Weighted Anderson clusters for a spin-½ Heisenberg strip with three sites, five squares and four pentagons per cell

Each cell n ∈ ℤ has spins aₙ, bₙ and cₙ of length ½ (ħ = 1), and

H = Σₙ [0.5 (aₙ·cₙ + aₙ·bₙ₊₁ + bₙ·cₙ₊₁) + aₙ·aₙ₊₁ + cₙ·cₙ₊₁ + cₙ·aₙ₊₂].

Bound the ground-state energy per cell, e, by sharing each coupling among its copies in a finite cluster, equally and then optimally.

Gaps come from the printed, rounded bounds.

If the translates of K add up to H, then e is at least K's lowest level. All bounds are verified and rounded outwards. On the consecutive sites a₁, b₁, c₁, a₂, b₂, c₂, a₃ (written a₁…a₃), equal shares give

K = (1/4) (a₁·c₁ + a₂·c₂) + (1/2) (a₁·a₂ + a₂·a₃ + a₁·b₂ + b₁·c₂) + c₁·c₂ + c₁·a₃.

The sectors of K begin at −1.957 for total spin ½ (14 multiplets), −1.494 for 3/2 (14), −0.621 for 5/2 (6) and 1.125 for 7/2 (1). So e ≥ −1.957.

On c₁…a₄, equal shares give

K = (1/4) (a₂·c₂ + a₃·c₃) + (1/2) (a₂·a₃ + a₃·a₄ + c₁·c₂ + c₂·c₃ + a₂·b₃ + b₂·c₃ + c₁·a₃ + c₂·a₄).

The sectors of K begin at −1.9154 for total spin 0 (14 multiplets), −1.640 for 1 (28), −1.191 for 2 (20), −0.243 for 3 (7) and 1.125 for 4 (1). So e ≥ −1.916.

The lowest multiplet has ⟨a₂·a₃⟩ = −0.25 and ⟨a₃·a₄⟩ = −0.46; ⟨c₁·c₂⟩ = −0.46 and ⟨c₂·c₃⟩ = −0.25. To first order, moving part of a positive coupling to a copy with a higher mean raises the level. Optimizing and rounding gives

K = 0.25 a₂·c₂ + 0.25 a₃·c₃ + 0.7 a₂·a₃ + 0.3 a₃·a₄ + 0.3 c₁·c₂ + 0.7 c₂·c₃ + 0.5 a₂·b₃ + 0.5 b₂·c₃ + 0.5 c₁·a₃ + 0.5 c₂·a₄.

The sectors of K begin at −1.8834 for total spin 0, −1.679 for 1, −1.305 for 2, −0.274 for 3 and 1.125 for 4. So e ≥ −1.884. This cluster's −1.882 in the table below uses the shares before rounding.

Matrix-product states of bond dimension χ give e ≤ −1.046 (χ = 2), −1.246 (χ = 4), −1.288 (χ = 8), −1.330 (χ = 16), −1.349 (χ = 32) and −1.354 (χ = 48). For 12 of the 22 clusters tried, picked by their results, the table has the lower bound with equal shares, that level's total spin, and the bound with optimized shares. A gap is the distance to −1.354 as a fraction of |e| ≈ 1.354.

cluster | spins | states | equal shares | total spin | gap | optimized | gap | time
a₁…a₃ | 7 | 128 | −1.957 | ½ | 45% | −1.947 | 44% | 0.03 s
c₁…a₄ | 8 | 256 | −1.916 | 0 | 42% | −1.882 | 39% | 0.09 s
b₁…a₄ | 9 | 512 | −1.782 | ½ | 32% | −1.700 | 26% | 0.1 s
b₁…b₄ | 10 | 1024 | −1.662 | 1 | 23% | −1.585 | 17% | 0.2 s
c₁…a₅ | 11 | 2048 | −1.573 | ½ | 16% | −1.529 | 13% | 0.2 s
a₁…c₄ | 12 | 4096 | −1.630 | 1 | 20% | −1.523 | 12% | 1 s
b₁…a₅ | 12 | 4096 | −1.578 | 0 | 17% | −1.513 | 12% | 0.8 s
c₁…b₅ | 12 | 4096 | −1.578 | 0 | 17% | −1.513 | 12% | 0.7 s
b₁…b₅ | 13 | 8192 | −1.528 | ½ | 13% | −1.506 | 11% | 1 s
a₁…a₅ | 13 | 8192 | −1.552 | ½ | 15% | −1.497 | 11% | 2 s
c₁…a₆ | 14 | 16384 | −1.529 | 0 | 13% | −1.466 (unconverged) | 8.3% | 12 s
a₁…b₅ | 14 | 16384 | −1.547 | 0 | 14% | −1.492 | 10% | 9 s

So −1.466 ≤ e ≤ −1.354. The lower bound comes from the row c₁…a₆, by a separate certificate that is not printed. On c₁…a₅ optimizing gains 0.044. With the rest kept equal, reweighting aₙ·cₙ, aₙ·bₙ₊₁ and bₙ·cₙ₊₁ alone recovers 4% of the unrounded gain; aₙ·aₙ₊₁, cₙ·cₙ₊₁ and cₙ·aₙ₊₂ alone, 85% (separate gains need not add up).

On a₁…b₅, the rounded shares below, listed from left to right, prove e ≥ −1.492. At the optimum, some state of the lowest level gives all copies of a term one mean. The means are uncertified.

term | copies' means at equal shares | new shares | common mean at the optimum | trial state
aₙ·cₙ | −0.23, −0.13, −0.19, −0.23 | 0.07, 0.14, 0.21, 0.08 | −0.206 | −0.184
aₙ·aₙ₊₁ | −0.62, −0.24, −0.30, −0.40 | 0.08, 0.32, 0.39, 0.21 | −0.353 | −0.326
cₙ·cₙ₊₁ | −0.37, −0.30, −0.37 | 0.23, 0.47, 0.3 | −0.347 | −0.326
aₙ·bₙ₊₁ | −0.11, −0.14, −0.29, −0.29 | 0.12, 0.11, 0.13, 0.14 | −0.291 | −0.217
bₙ·cₙ₊₁ | −0.34, −0.29, −0.47 | 0.11, 0.27, 0.12 | −0.286 | −0.217
cₙ·aₙ₊₂ | −0.49, −0.37, −0.43 | 0.27, 0.4, 0.33 | −0.400 | −0.394

Periodic rings have the uncertified energies per cell −1.1474 for 3 cells (above [−1.466, −1.354]), −1.3634 for 4 (inside) and −1.3689 for 5 (inside).

With coupling J on aₙ·aₙ₊₁, cₙ·cₙ₊₁ and cₙ·aₙ₊₂, the cluster c₁…a₄ has these rounded best shares. The upper bounds use χ ≤ 16.

J | equal-share bound | shares of aₙ·cₙ | aₙ·aₙ₊₁ | cₙ·cₙ₊₁ | cₙ·aₙ₊₂ | e ≥ | e ≤
0.25 | −1.066 | 0.25, 0.25 | 0.25, 0 | 0, 0.25 | 0.125, 0.125 | −1.031 | −0.677
0.5 | −1.342 | 0.25, 0.25 | 0.4, 0.1 | 0.1, 0.4 | 0.25, 0.25 | −1.302 | −0.841
1.5 | −2.503 | 0.25, 0.25 | 0.9, 0.6 | 0.6, 0.9 | 0.75, 0.75 | −2.476 | −1.872
2 | −3.096 | 0.25, 0.25 | 1.2, 0.8 | 0.8, 1.2 | 1, 1 | −3.077 | −2.432